Consistent marginals for the spin-1 Heisenberg comb with a field along z

Each cell n ∈ ℤ has spins aₙ and bₙ of length 1 (ħ = 1), and

H = Σₙ [aₙ·aₙ₊₁ + aₙ·bₙ − 3 (aᶻₙ + bᶻₙ)].

Bound the ground-state energy per cell, e, by requiring a cluster's density matrix to look translation invariant.

Gaps and percentages come from the printed, rounded numbers, unless stated otherwise.

On the consecutive sites a₁, b₁, a₂, b₂, a₃, b₃ (written a₁…b₃), sharing each term equally among its copies gives

K = (1/2) (a₁·a₂ + a₂·a₃) + (1/3) (a₁·b₁ + a₂·b₂ + a₃·b₃) − aᶻ₁ − aᶻ₂ − aᶻ₃ − bᶻ₁ − bᶻ₂ − bᶻ₃,

whose translates add up to H. The lowest sectors of K begin at −4.967 for total Sᶻ = 3 (50 states), −5.2942 for 4 (21) and −4.904 for 5 (6). So e ≥ −5.295 (bounds are verified and rounded outwards). Averaged over translations, the true state has the same reduced density matrix (marginal) on a₁…b₂ and a₂…b₃, and minimizing ⟨K⟩ under that condition raises the bound to −5.030. To see what matters, each row below requires one more operator to have the same mean on all its copies in the cluster. Each was picked for its gain and simplicity, from up to 13 tried at that step.

operator | copies' means in the previous optimal density matrix | e ≥ | part of the full gain so far | lost if only this row is dropped (from unrounded values)
aᶻₙ | 0.73, −0.36, 0.73 | −5.058 | 89% | 86%
(aᶻₙ)²(bᶻₙ)² | 0.45, 0.59, 0.45 | −5.037 | 97% | 9%
bˣₙaˣₙ₊₁ + bʸₙaʸₙ₊₁ | 0.29, 0.38 | −5.034 | 98% | 0.9%

The multipliers of these conditions add terms that cancel between translates. Rounded, they give the certificate

K′ = 0.5 a₁·a₂ + 0.5 a₂·a₃ + 0.3 a₁·b₁ + 0.4 a₂·b₂ + 0.3 a₃·b₃ − 0.7 aᶻ₁ − 1.6 aᶻ₂ − 0.7 aᶻ₃ − bᶻ₁ − bᶻ₂ − bᶻ₃ − 0.2 (aᶻ₁)²(bᶻ₁)² + 0.4 (aᶻ₂)²(bᶻ₂)² − 0.2 (aᶻ₃)²(bᶻ₃)² − 0.1 (bˣ₁aˣ₂ + bʸ₁aʸ₂) + 0.1 (bˣ₂aˣ₃ + bʸ₂aʸ₃).

The lowest sectors of K′ begin at −4.912 for total Sᶻ = 2, −4.975 for 3 and −5.04702 for 4. So e ≥ −5.048. The last row's −5.034 uses the multipliers before rounding, and the full −5.030 uses all the conditions, in separate certificates.

Matrix-product states of bond dimension χ give e ≤ −4.875 (χ = 2), −4.901 (χ = 4), −4.907 (χ = 8) and −4.908 (χ = 32). The best product state found has −4.648, so the correlation energy is about 0.260. The table's three lower bounds impose no condition, equal means for the terms of H, and equal marginals. The gap from the third to −4.908 is given relative to the correlation energy.

best cluster tried of each length | states | no condition | terms of H | marginals | gap | time
a₁b₁a₂ | 27 | −5.777 | −5.260 | −5.254 | 133% | 0.2 s
a₁…b₂ | 81 | −5.250 | −5.250 | −5.250 | 132% | 0.05 s
a₁…a₃ | 243 | −5.576 | −5.062 | −5.041 | 51% | 0.2 s
a₁…b₃ | 729 | −5.295 | −5.048 | −5.030 | 47% | 0.8 s

Hence −5.030 ≤ e ≤ −4.908. The lower bound comes from the marginals on a₁…b₃, by a separate certificate that is not printed. On a₁…b₃, operators outside H close 13% of the gap left at −5.048.

uncertified mean | optimum on 6 spins | trial state
aₙ·aₙ₊₁ | −1.046 | −0.972
aₙ·bₙ | 0.016 | −0.074
aᶻₙ | 0.385 | 0.356
bᶻₙ | 0.948 | 0.931
(aᶻₙ)²(bᶻₙ)² | 0.537 | 0.520
bˣₙaˣₙ₊₁ + bʸₙaʸₙ₊₁ | 0.315 | 0.328

The optimum has entropy under 0.01 bits on a₁…b₃ but 1.38 on a₁…b₂, a drop that no translation-invariant state can have.

With coefficient g on O = aᶻₙ + bᶻₙ, equal marginals within a₁…b₃ and freshly optimized trial states with χ ≤ 16 give:

g | e ≥ | e ≤ | product state | gap | ⟨O⟩ at the optimum | in the trial state
−0.75 | −2.864 | −2.781 | −2.253 | 16% | 0.535 | 0.484
−1.5 | −3.373 | −3.288 | −2.853 | 20% | 0.870 | 0.845
−3 | −5.030 | −4.907 | −4.648 | 47% | 1.333 | 1.287
−4.5 | −7.246 | −7.144 | −7.069 | 136% | 1.667 | 1.693
−6 | −10.000001 | −9.999999 | −10.000000 | too little correlation energy | 2.000 | 2.000